Deep tunnelling of CD₃ in 2-fluorotoluene

The CD₃ group of 2-fluorotoluene (SMILES Cc1ccccc1F) turns about its C–C bond. In cm⁻¹, on 2π-periodic functions,

H = −2.75 d²/dφ² + V, V = 246(1 − cos 3φ)/2 − 6(1 − cos 6φ)/2.

V was fitted to MP2/def2-TZVP energies along a relaxed scan, and F = 2.75 comes from the reduced moment of inertia; the rounded numbers define H.

The ground state, of energy E₀, has period 2π/3. The lowest level whose state gains a phase exp(2πi/3) over that angle lies higher by δ. Bound δ without subtracting two energies. All claims are about this model, not about experiment.

Bounds on E₀, δ and the integrals M and R are rounded outwards (lower ones down, upper ones up), but the tabulated q± and ψ± to the nearest. Ratios, percentages and bounds on δ come from the printed numbers.

Put θ = 3φ, let ψ be the ground state, and write M = ∫ψ² dθ and R = ∫ψ⁻² dθ over one period. Write the other state as fψ, with f(θ + 2π) = exp(2πi/3)f(θ). Then δ = min 24.75∫ψ²|f′|²/∫ψ²|f|². Over any period f changes by √3|f|, so by Cauchy–Schwarz 3|f|² ≤ R∫ψ²|f′|², and δ ≥ 74.25/(MR). Since 4·6 < 246, V rises all the way from θ = 0 to π, and ψ falls. Now try f = 1 + (exp(2πi/3) − 1)t, with t(θ) = R⁻¹∫₀^θ ψ⁻². It has |f|² = 1 − 3t(1 − t), and ψ²t ≤ θ/R up to π, so ∫ψ²|f|² ≥ M − 3π²/R and δ ≤ 74.25/(MR − 3π²).

A rough E₀ is enough. With c = cos θ, exp(1.4c) has local energy 68.49 − 88.35c + 54.51c² ≥ 32.6, which is Barta's lower bound. The state cos^6(θ/2) has ⟨c⟩ = 6/7 and energy 24.75·6²/44 + 246/14 − 6·13/(7·8) ≈ 20.25 + 17.57 − 1.39. So 32.6 ≤ E₀ ≤ 36.5.

Start at the barrier top with ψ = 1, ψ′ = 0, and follow ψ″ = qψ, q = (V − E₀)/24.75, into the well. By Sturm's comparison a larger q makes ψ larger. On 4 steps of 45°, use q₊ = (max V − 32.6)/24.75 or q₋ = (min V − 36.5)/24.75, with values of ψ± at each step's end:

θ | V | q₋ | q₊ | ψ₋ | ψ₊
180° to 135° | 246.0 to 207.0 | 6.888 | 8.622 | 3.99 | 5.07
135° to 90° | 207.0 to 117.0 | 3.253 | 7.045 | 19.6 | 42.5
90° to 45° | 117.0 to 33.0 | −0.1404 | 3.410 | 46.7 | 219
45° to 0° | 33.0 to 0.0 | −1.475 | 0.01721 | held | 544

The first entries are cosh(2.624π/4) and cosh(2.936π/4). ψ₋ is held constant from the step on which it would turn down, since the true ψ keeps rising. Integrating exactly, M ≤ 2∫ψ₊² ≤ 266000 and R ≤ 2∫ψ₋⁻² ≤ 0.768, which already proves δ ≥ 0.000363 cm⁻¹. The table refines the steps, and its starred rows use 35.889 ≤ E₀ ≤ 35.89, from 9 plane waves and a Schur complement.

steps | M | R | δ | upper/lower | time
4 | [5470, 266000] | [0.681, 0.768] | [0.000363, 0.0201] | 55 | 1 ms
20 | [31500, 78700] | [0.685, 0.699] | [0.00134, 0.00345] | 2.6 | 2 ms
100 | [42300, 59800] | [0.6872, 0.6952] | [0.00178, 0.00256] | 1.44 | 10 ms
500 | [44800, 56500] | [0.6877, 0.6947] | [0.00189, 0.00242] | 1.28 | 30 ms
2500 | [45300, 55900] | [0.6878, 0.6946] | [0.00191, 0.00239] | 1.25 | 200 ms
2500* | [46790, 47070] | [0.693418, 0.693472] | [0.002274, 0.002291] | 1.0075 | 200 ms
20000* | [46912, 46949] | [0.6934409, 0.6934492] | [0.0022806, 0.0022846] | 1.0018 | 1.4 s

At 2500 steps the rough E₀ accounts for 97% of ln(upper/lower). In the end E₀ is known to 0.001 cm⁻¹ and δ to 4.0×10⁻⁶, or 0.18% of itself; subtraction would need both levels to 8 digits (uncertified, it gives 0.0022818). Half a tunnelling period of the CD₃ group in 2-fluorotoluene is about 7.3×10⁻⁹ s. Mathieu's deep-well formula 148.5·√(2/π)·s^(3/4)·exp(−4√s), with s = 246/24.75 ≈ 9.93939 and the term −6(1 − cos 6φ)/2 ignored, gives 0.00221, or 0.969 times the lower bound.

Gaps and ratios use the printed bounds unless stated. Intermediate decimals and uncertified values are each rounded from full precision. The final bounds are the row with 20000 steps, and the worked staircase is the first row.